Boundary terms in a cluster bound for the t–J model on a chain with triangles, pentagons and four sites per cell at n = 3/8

Spin-½ electrons move on an infinite one-dimensional lattice with sites A, B, C and D in each cell, and the operators c are projected so that no site is doubly occupied. Each cell's bonds, with the far end's cell offset in brackets, are of four types:
  α: A–C, B–C
  β: C–D, C–D(1)
  γ: B–A(1)
  δ: D–D(1)
Coordination numbers are 2 for A and B, and 4 for C and D.

  H = Σ_bonds [−t T_ij + J(S_i·S_j − (1/4) n_i n_j)],

with T_ij = Σ_σ (c†_iσ c_jσ + h.c.), n_i = n_i↑ + n_i↓ and S_i the spin at i. Here t = 1 and J = 2. There are n = 3/8 electrons per site, or 3/2 per cell, and e is the ground-state energy per site.

Take the cluster A0 B0 C0 D0 A1 C1 D1, with sites numbered 1 to 7 in that order. Sites are named by position, so B1 is site B of cell 1. Which equalities between the means of equivalent operators raise its lower bound on e most, starting from equal weights?

Bounds are rounded outwards (lower ones down, upper ones up). Gaps and percentages come from the printed numbers.

Averaging a ground state over the lattice's symmetries keeps its energy and gives equivalent terms equal means. The equivalent sites are A ~ B. So if a cluster operator h has the same total coefficient, for each type of term, as one cell of H − μ Σ n_i, then 4e − 1.5μ = ⟨h⟩, which is at least the lowest level λ of h over all sectors of particle number and Sᶻ. Each bound has its own best μ, and a cluster's means refer to a mixture of the lowest states of h with the right density. The cluster has the bonds α 13 23 56, β 34 37 67, γ 25, δ 47. Equal weights give
  h = −(2/3)(T_13 + T_23 + T_34 + T_37 + T_56 + T_67) − (T_25 + T_47) + (4/3)(S_1·S_3 + S_2·S_3 + S_3·S_4 + S_3·S_7 + S_5·S_6 + S_6·S_7) − (1/3)(n_1 n_3 + n_2 n_3 + n_3 n_4 + n_3 n_7 + n_5 n_6 + n_6 n_7) + 2(S_2·S_5 + S_4·S_7) − 0.5(n_2 n_5 + n_4 n_7) − μ[(2/3)(n_1 + n_2 + n_5) + 0.5(n_3 + n_4 + n_6 + n_7)],
and e ≥ −1.1552 at μ ≈ −1.94. The largest sector has 210 states. Some of the means that should agree are (uncertified)
  T_13 0.320, T_23 0.330, T_56 0.375;
  S_1·S_3 −0.005, S_2·S_3 −0.064, S_5·S_6 −0.093;
  n_1 n_3 0.007, n_2 n_3 0.193, n_5 n_6 0.134;
  T_34 0.651, T_37 0.580, T_67 0.353;
  S_3·S_4 −0.156, S_3·S_7 −0.197, S_6·S_7 −0.073;
  n_3 n_4 0.218, n_3 n_7 0.293, n_6 n_7 0.209;
  n_1 0.052, n_2 0.336, n_5 0.311;
  n_3 0.575, n_6 0.348;
  n_4 0.527, n_7 0.617.

Upper bounds come from trial states. Uncorrelated sites, filled at random, have energy −27/256. A Fermi sea with one fixed spin direction on each site (a net spin of 0.19 per site) gives e ≤ −0.6964. Matrix-product states of bond dimension 16, 40 and 100 give e ≤ −0.9527, −0.9627 and −0.9652. A gap is the distance from a lower bound to −0.9652, relative to the energy −27/256 + 0.9652 ≈ 0.8597 gained over the uncorrelated sites.

If operators F and G are equivalent in the lattice, a multiple of F − G may be added to h, and the best one forces ⟨F⟩ = ⟨G⟩. We write S_ij = ½ c†_i σ c_j + h.c. (σ being the Pauli matrices). For the five types of operator whose means disagree most, among simple ones on up to three orbitals, imposing just the most violated relation gives
  T_34 − T_67, with mean 0.298: e ≥ −1.1405;
  n_2 − n_1, with mean 0.284: e ≥ −1.1287;
  n_5 T_26 − n_2 T_35, with mean 0.242: e ≥ −1.1446;
  n_3 − n_6, with mean 0.227: e ≥ −1.1467;
  n_2 T_56 − n_5 T_23, with mean 0.207: e ≥ −1.1488.
Each step below makes such trials and keeps the best, reoptimizing all coefficients. An arrow is a translation, and ~ another symmetry.
step | F | G | their sites | ⟨F⟩, ⟨G⟩ before | both after | lower bound | its rise as a share of the starting gap
1 | n_2 | n_1 | B0 ~ A0 | 0.336, 0.052 | 0.162 | −1.1287 | 14%
2 | T_34 | T_67 | C0 D0 → C1 D1 | 0.642, 0.382 | 0.534 | −1.1183 | 5.5%
3 | T_13 | T_56 | A0 C0 → A1 C1 | 0.522, 0.229 | 0.399 | −1.1103 | 4.2%
4 | n_3 n_5 | n_2 n_6 | C0 A1 ~ B0 C1 | 0.198, 0.070 | 0.111 | −1.1047 | 2.9%
5 | n_3 | n_6 | C0 → C1 | 0.577, 0.421 | 0.500 | −1.1008 | 2.1%
6 | S_3·S_25 | S_6·S_25 | C0 B0 A1 ~ C1 B0 A1 | −0.059, −0.159 | −0.097 | −1.0946 | 3.3%
7 | n_5 | n_2 | A1 ~ B0 | 0.255, 0.201 | 0.218 | −1.0923 | 1.2%
8 | n_7 | n_4 | D1 → D0 | 0.609, 0.510 | 0.579 | −1.0902 | 1.1%
9 | n_7 T_13 | n_4 T_23 | D1 A0 C0 ~ D0 B0 C0 | 0.215, 0.146 | 0.182 | −1.0890 | 0.6%
10 | S_3·S_7 | S_6·S_7 | C0 D1 ~ C1 D1 | −0.097, −0.125 | −0.109 | −1.0882 | 0.4%
11 | S_7·S_56 | S_4·S_13 | D1 A1 C1 → D0 A0 C0 | −0.079, −0.098 | −0.084 | −1.0878 | 0.2%
12 | S_6·S_57 | S_3·S_27 | C1 A1 D1 ~ C0 B0 D1 | −0.034, −0.058 | −0.048 | −1.0874 | 0.2%
13 | S_1·S_34 | S_5·S_67 | A0 C0 D0 → A1 C1 D1 | −0.019, −0.039 | −0.030 | −1.0866 | 0.4%
14 | S_3·S_24 | S_3·S_17 | C0 B0 D0 ~ C0 A0 D1 | −0.030, −0.062 | −0.042 | −1.0858 | 0.4%
15 | n_7 T_24 | n_4 T_17 | D1 B0 D0 ~ D0 A0 D1 | 0.137, 0.096 | 0.115 | −1.0854 | 0.2%

At step 2 the largest mismatch, 0.285 between T_13 and T_56, would have gained 0.0037, against 0.0104 for the one kept. Steps 4, 6, 9, 11, 12, 13, 14 and 15 bring in operators that h did not contain. Rounded to three decimals, the final certificate, at μ = −1.628, adds to h
  0.596(n_2 − n_1) + 0.233(T_34 − T_67) − 0.005(T_13 − T_56) + 0.016(n_3 n_5 − n_2 n_6) + 0.496(n_3 − n_6) + 0.451(S_3·S_25 − S_6·S_25) + 0.297(n_5 − n_2) + 0.136(n_7 − n_4) + 0.182(n_7 T_13 − n_4 T_23) + 0.353(S_3·S_7 − S_6·S_7) + 0.272(S_7·S_56 − S_4·S_13) + 0.263(S_6·S_57 − S_3·S_27) + 0.546(S_1·S_34 − S_5·S_67) + 0.263(S_3·S_24 − S_3·S_17) + 0.089(n_7 T_24 − n_4 T_17).
With 0, 1, 2, … electrons the lowest levels are about 0.00, −1.00, −1.899, −1.899, −1.900, −1.900, −1.76, −0.98. The proved minimum gives e ≥ [−1.9000 − 1.628 × 1.5]/4 = −1.0855. A separate certificate, not shown, has less rounded coefficients, and its own minimum over all particle numbers gives −1.0854.

Optimizing the weights of H's terms imposes 16 relations and gives −1.0886. Whole families add to that:
family | more relations | lower bound | share of that gap closed
+ S_k·S_ij | 28 | −1.0833 | 4.3%
+ n_k T_ij | 28 | −1.0848 | 3.1%
+ n_k S_i·S_j | 28 | −1.0851 | 2.8%
+ S_i·S_j | 4 | −1.0874 | 1.0%
+ n_k n_i n_j | 8 | −1.0876 | 0.8%
+ n_i n_j | 4 | −1.0880 | 0.5%
+ T_ij | 4 | −1.0881 | 0.4%
+ the families on up to two orbitals together | 12 | −1.0869 | 1.4%
+ the families on up to three orbitals together | 104 | −1.0817 | 5.6%
The single families' largest mismatches at the optimized weights are S_6·S_57 −0.036 against S_3·S_14 −0.063; n_7 T_35 0.135 against n_7 T_26 0.106; n_1 S_3·S_4 −0.004 against n_5 S_6·S_7 −0.019; S_3·S_5 −0.026 against S_2·S_6 −0.039; n_1 n_4 n_7 0.053 against n_2 n_4 n_7 0.040; n_2 n_6 0.110 against n_3 n_5 0.097; T_24 0.252 against T_17 0.219.
The last row took 6 s from a warm start, and the 15 chosen relations reach 95% of its gain over their starting point.

The gap 0.1165 of the best bound splits among the terms of H by the difference of their uncertified means:
term | coefficient per site | mean in the bound | in the best trial state | part of the gap
T_ij on α bonds | −0.5 | 0.3629 | 0.4525 | −0.0448
S_i·S_j on α bonds | 1 | −0.0626 | −0.0399 | 0.0227
n_i n_j on α bonds | −0.25 | 0.1034 | 0.0824 | 0.0053
T_ij on β bonds | −0.5 | 0.5150 | 0.4973 | 0.0089
S_i·S_j on β bonds | 1 | −0.1151 | −0.1078 | 0.0073
T_ij on γ bonds | −0.25 | 0.3292 | 0.3177 | 0.0029
T_ij on δ bonds | −0.25 | 0.6429 | 0.4268 | 0.0540
S_i·S_j on δ bonds | 0.5 | −0.1851 | −0.0667 | 0.0592
Four smaller terms, not listed, make up 0.0009. These approximate parts add up to 0.1164.

Result: −1.0817 ≤ e ≤ −0.9652, a gap of 14%. The lower bound comes from adding the families on up to three orbitals together, by a separate certificate that is not shown. The best mean-field energy found, −0.6964, is too high by 0.2688 to 0.3853.